Bounds on the charge dispersion of a superconducting island with Josephson energy −20 cos φ − 0.6 cos 6φ

A superconducting island has H = 4(n − g)² + V in units of its charging energy e²/2C, with V = −20 cos φ − 0.6 cos 6φ. The phase φ has period 2π, and n = −i d/dφ counts Cooper pairs, with no cut-off. The offset charge is g. V has a local minimum of −20.6 at φ = 0; a local minimum of 19.4 at φ = π; local maxima of 19.4 at φ ≈ ±3.03. Bound the charge dispersion, Δ, which is the ground energy at g = ½ minus that at g = 0.

Bounds, including derived ones, are rounded outwards (lower ones down, upper ones up). The relative width of Δ's interval comes from the printed numbers.

Gauging g away makes ψ periodic at g = 0 and antiperiodic at g = ½. Let E₀ be the lowest periodic level, and E₊ and E₋ the lowest even and odd antiperiodic ones, so that Δ = min(E₊, E₋) − E₀. In z = cos φ, V = −19.2z⁶ + 28.8z⁴ − 10.8z² − 20z + 0.6. Each of these states has the sign of a known function G, so μₜ = ∫zᵗ Gψ dφ are moments of a positive measure (Handy and Bessis). Write (H − E)Gh = GR, with primes for d/dz. Then ∫GRψ = 0 for h = zᵗ is their recursion, and their Hankel minors are nonnegative.
For E₀, with G = 1 and μ₀ = 1:
  R = (4z² − 4)h″ + 4zh′ + (−19.2z⁶ + 28.8z⁴ − 10.8z² − 20z + 0.6 − E)h
  −19.2μₜ₊₆ + 28.8μₜ₊₄ − 10.8μₜ₊₂ − 20μₜ₊₁ + [0.2(20t² + 3) − E]μₜ − 4t(t − 1)μₜ₋₂ = 0
  μ₆ = (3 − 5E − 100μ₁ − 54μ₂ + 144μ₄)/96
  μ₇ = (23μ₁ − 5Eμ₁ − 100μ₂ − 54μ₃ + 144μ₅)/96
  μ₈ = (−71 − 15E − 300μ₁ + 4μ₂ − 10Eμ₂ − 200μ₃ + 324μ₄)/192
  μ₄μ₆ − μ₅² = (3μ₄ − 5Eμ₄ − 100μ₁μ₄ − 54μ₂μ₄ + 144μ₄² − 96μ₅²)/96 ≥ 0
For E₊, with G = cos(φ/2) and μ₀ = 1:
  R = (4z² − 4)h″ + (8z − 4)h′ + (−19.2z⁶ + 28.8z⁴ − 10.8z² − 20z + 1.6 − E)h
  −19.2μₜ₊₆ + 28.8μₜ₊₄ − 10.8μₜ₊₂ − 20μₜ₊₁ + [0.8(5t² + 5t + 2) − E]μₜ − 4tμₜ₋₁ − 4t(t − 1)μₜ₋₂ = 0
  μ₆ = (8 − 5E − 100μ₁ − 54μ₂ + 144μ₄)/96
  μ₇ = (−20 + 48μ₁ − 5Eμ₁ − 100μ₂ − 54μ₃ + 144μ₅)/96
  μ₈ = (−56 − 15E − 380μ₁ + 94μ₂ − 10Eμ₂ − 200μ₃ + 324μ₄)/192
  μ₄μ₆ − μ₅² = (8μ₄ − 5Eμ₄ − 100μ₁μ₄ − 54μ₂μ₄ + 144μ₄² − 96μ₅²)/96 ≥ 0
For E₋, with G = sin(φ/2) and μ₀ = 1:
  R = (4z² − 4)h″ + (8z + 4)h′ + (−19.2z⁶ + 28.8z⁴ − 10.8z² − 20z + 1.6 − E)h
  −19.2μₜ₊₆ + 28.8μₜ₊₄ − 10.8μₜ₊₂ − 20μₜ₊₁ + [0.8(5t² + 5t + 2) − E]μₜ + 4tμₜ₋₁ − 4t(t − 1)μₜ₋₂ = 0
  μ₆ = (8 − 5E − 100μ₁ − 54μ₂ + 144μ₄)/96
  μ₇ = (20 + 48μ₁ − 5Eμ₁ − 100μ₂ − 54μ₃ + 144μ₅)/96
  μ₈ = (−56 − 15E − 220μ₁ + 94μ₂ − 10Eμ₂ − 200μ₃ + 324μ₄)/192
  μ₄μ₆ − μ₅² = (8μ₄ − 5Eμ₄ − 100μ₁μ₄ − 54μ₂μ₄ + 144μ₄² − 96μ₅²)/96 ≥ 0

An h with R > 0 contradicts this, and so excludes E. For G = 1 and E = −11,
  h = −z² − 1.3z
  h′ = −2z − 1.3
  h″ = −2
  R = 19.2z⁸ + 24.96z⁷ − 28.8z⁶ − 37.44z⁵ + 10.8z⁴ + 34.04z³ − 1.6z² − 20.28z + 8
R is positive for −1 < z < 1, with minimum 0.74 at z ≈ 0.654. Here h changes sign at z = 0. Kept only where h < 0, so that hR < 0, the test function is a trial state of energy below E, so E₀ < −11.
For G = cos(φ/2) and E = −15.5,
  h = z² + 0.9
  h′ = 2z
  h″ = 2
  R = −19.2z⁸ + 11.52z⁶ + 15.12z⁴ − 20z³ + 31.38z² − 26z + 7.39
R is positive for −1 < z < 1. As h > 0 too, the local energy E + R/h exceeds E, and E₊ > −15.5 (Barta).
The table has the best bounds found as more moments are used, each with an exactly checked h. Diagonalization guides the search for E.

moments up to | E₀ | E₊ | E₋ | Δ | seconds
z⁶ | [−20.7, 19.5] | [−19.7, 20.7] | [−19.7, 20.5] | ≤ 41.2 | 0.09
z⁸ | [−15.6, −11.8] | [−15.1, −12.5] | [−6.2, 1.3] | ≤ 3.1 | 0.09
z¹⁰ | [−14.6, −13.3] | [−14.43, −13.3] | [−3.0, −2.01] | ≤ 1.3 | 0.1
z¹² | [−14.11, −13.76] | [−14.03, −13.83] | [−2.76, −2.13] | ≤ 0.28 | 0.1
z¹⁶ | [−13.9416, −13.9391] | [−13.9408, −13.9389] | [−2.3873, −2.3860] | ≤ 0.0027 | 0.2
z²⁰ | [−13.940325, −13.940307] | [−13.9398924, −13.9398855] | [−2.386588, −2.386556] | [0.0004146, 0.0004395] | 0.3
z²⁴ | [−13.94031611, −13.94031592] | [−13.939889141, −13.939889057] | [−2.38657150, −2.38657121] | [0.000426779, 0.000427053] | 0.5

The last interval for Δ has a width of 6.4×10⁻⁴ times its midpoint. At g = ½ the ground state is even about φ = 0 in this gauge, and the first excitation energy lies in [11.553317557, 11.553317931].

The same method gives Δ as the capacitance is scaled, with V and the unit of energy kept. The factors 2 and 3 were not tried, as diagonalization gives too small a Δ there.

factor | Δ
0.5 | [0.0199253, 0.0199313]
1 | [0.000426779, 0.000427053]